Onsager's lower bound for Yb¹²⁺

The ytterbium ion Yb¹²⁺ has 58 electrons and a fixed nucleus, with H = Σᵢ(−½∇ᵢ² − 70/rᵢ) + W (continuum, nonrelativistic, atomic units), where W sums 1/rᵢⱼ over 1653 pairs. Bound its lowest energy E by replacing W with a one-electron potential.

Bounds are rounded outwards (lower ones down, upper ones up). Gaps and percentages come from the printed numbers.

The Hartree–Fock determinant [Kr] 4d¹⁰ 4f¹⁰ 5s² ⁵I gives E ≤ −13347. Its repulsion, 4576, is a spherical Hartree energy of 4844 less X = 268 for exchange and self-interaction. Dropping W leaves hydrogenic shells with 2, 8, 18 and 30 electrons, so E ≥ −70²(2/2 + 8/8 + 18/18 + 30/32) ≥ −19294.

Smear each electron into a unit cloud ∝ exp(−|x − xᵢ|²/s²). By Newton's theorem two clouds repel by at most 1/rᵢⱼ, and the 58 clouds minus any screening charge σ have positive Coulomb energy, a square that we drop. If σ is a sum of Gaussians with charges q and radii a,

W ≥ Σᵢu(rᵢ) − D,  u(r) = Σq erf(r/√(a² + s²))/r − 1/(√(2π)s),  D = ΣΣqq′/√(π(a² + a′²)).

The electrons are now independent, so E is at least the sum of the 58 lowest levels of −½∇² − 70/r + u, less D. One Gaussian, with q = 46.4, a = 0.21 and s = 0.063, makes u = 46.4 erf(r/√0.048069)/r − 1/(0.063√(2π)) and D = 46.4²/(0.21√(2π)) ≤ 4090.04. Sturm counts bound the levels from below, per electron: 1s² −2218.54, 2s² −393.35, 2p⁶ −389.70, 3s² −96.11, 3p⁶ −90.72, 3d¹⁰ −78.60, 4s² −39.81, 4p⁶ −37.25, 4d¹⁰ −32.02, 5s² −24.61, 4f¹⁰ −24.42, so E ≥ −10001.26 − 4090.04 ≥ −14092.

Mean radii run from 0.022 to 1.1, so let each electron take, at each r, the allowed s that makes u largest. Each row refits the parameters (the first four rows start from the later ones), and its gap is measured from −13347.

Gaussians in σ | total charge | allowed widths | E ≥ | gap | gap/X | seconds
1 | 46.4 | 0.063 | −14092 | 745 | 2.78 | 0.6
4 | 57.1 | 0.052 | −13851 | 504 | 1.88 | 1
4 | 57.3 | 0.032, 0.1 | −13688 | 341 | 1.27 | 0.9
4 | 57.77 | 0.025, 0.057, 0.14 | −13643 | 296 | 1.10 | 0.8
1 | 46.4 | all | −13945 | 598 | 2.23 | 0.4
2 | 55.6 | all | −13636 | 289 | 1.08 | 0.5
3 | 57.3 | all | −13607 | 260 | 0.970 | 2
4 | 57.6 | all | −13605 | 258 | 0.963 | 3

Of the first row's gap, more Gaussians alone remove 32%, free widths alone 20%, and both 65%.

With the single width 0.052, (q, a) = (1.2, 0.049), (7.3, 0.079), (17, 0.17), (31.6, 0.5) gives D ≤ 4486.39 and, per electron, the lower bounds 1s² −2176.14, 2s² −371.03, 2p⁶ −362.47, 3s² −93.79, 3p⁶ −87.70, 3d¹⁰ −73.89, 4s² −30.48, 4p⁶ −27.82, 4d¹⁰ −22.49, 5s² −16.49, 4f¹⁰ −15.61, so E ≥ −9363.70 − 4486.39 ≥ −13851.

The last row's (q, a) = (1.9, 0.022), (6, 0.063), (16.4, 0.16), (33.3, 0.47) gives D ≤ 4829.81 (the unrounded sum of self-energies near 65.5, 228, 671, 941 and cross terms near 193, 218, 152, 646, 475, 1241). At a few radii, with one term for each Gaussian and the smeared electron's self-energy last, adding the terms as rounded:

r | best s | u(r) | screened charge 70 − ru
0.01 | 0.015 | 77 + 104 + 115 + 80 − 27 = 349 | 66.5
0.03 | 0.020 | 54 + 96 + 113 + 80 − 20 = 323 | 60.3
0.1 | 0.040 | 19.0 + 56.5 + 99.8 + 78.5 − 10.0 = 243.8 | 45.6
0.3 | 0.096 | 6.3 + 20.0 + 53.4 + 69.2 − 4.2 = 144.7 | 26.6
1 | 0.34 | 1.90 + 6.00 + 16.40 + 32.81 − 1.17 = 55.94 | 14.1
3 | 1.3 | 0.63 + 2.00 + 5.46 + 11.08 − 0.31 = 18.86 | 13.4

Its lowest levels, beside those of the bare nucleus:

subshell | electrons | −70²/2n² | level ≥ | running sum
1s | 2 | −2450 | −2116.03 | −4232.06
2s | 2 | −613 | −354.05 | −4940.16
2p | 6 | −613 | −340.22 | −6981.48
3s | 2 | −272 | −87.09 | −7155.66
3p | 6 | −272 | −80.51 | −7638.72
3d | 10 | −272 | −67.91 | −8317.82
4s | 2 | −153 | −24.19 | −8366.20
4p | 6 | −153 | −21.44 | −8494.84
4d | 10 | −153 | −16.34 | −8658.24
4f | 12 | −153 | −9.67 | −8774.28

So E ≥ −8774.28 − 4829.81 ≥ −13605, and the gap of 258 is 1.9% of the upper bound's size and 5.6% of the repulsion. Compared with the determinant, the lowest filling has 2 more in 4f, with 2 fewer in 5s. Deleting each Gaussian in turn, without refitting, costs 67, 314, 981 and 1104.

Evaluating each step in the determinant splits the gap (uncertified):

source | first row | last row
smearing | 307 | 111
square: clouds about their spherical mean | 199 | 142
square: that mean minus σ | 201 | 2
the rest: orbital relaxation, mesh and rounding | 38 | 3

The hole energy, u minus the potential of σ, stands in for exchange. Per electron:

orbital | ⟨r⟩ | s there | exchange | hole energy | ratio
1s | 0.022 | 0.017 | −24.4 | −37.1 | 1.5
2s | 0.092 | 0.038 | −9.96 | −17.3 | 1.7
2p | 0.078 | 0.034 | −9.87 | −19.3 | 2.0
3s | 0.23 | 0.076 | −4.89 | −8.90 | 1.8
3p | 0.22 | 0.073 | −4.75 | −9.34 | 2.0
3d | 0.20 | 0.067 | −4.56 | −9.82 | 2.2
4s | 0.52 | 0.15 | −2.47 | −4.53 | 1.8
4p | 0.53 | 0.16 | −2.31 | −4.51 | 2.0
4d | 0.55 | 0.16 | −2.01 | −4.33 | 2.2
4f | 0.59 | 0.17 | −1.63 | −3.84 | 2.4
5s | 1.1 | 0.39 | −0.632 | −1.78 | 2.8

Summed over the determinant's electrons, hole energies overshoot exchange by 25, 71, 88, 63 and 2.3 in shells n = 1, 2, 3, 4 and 5. The gap is 28 times the 5s orbital's binding energy, 9.06, far too coarse for ionization energies.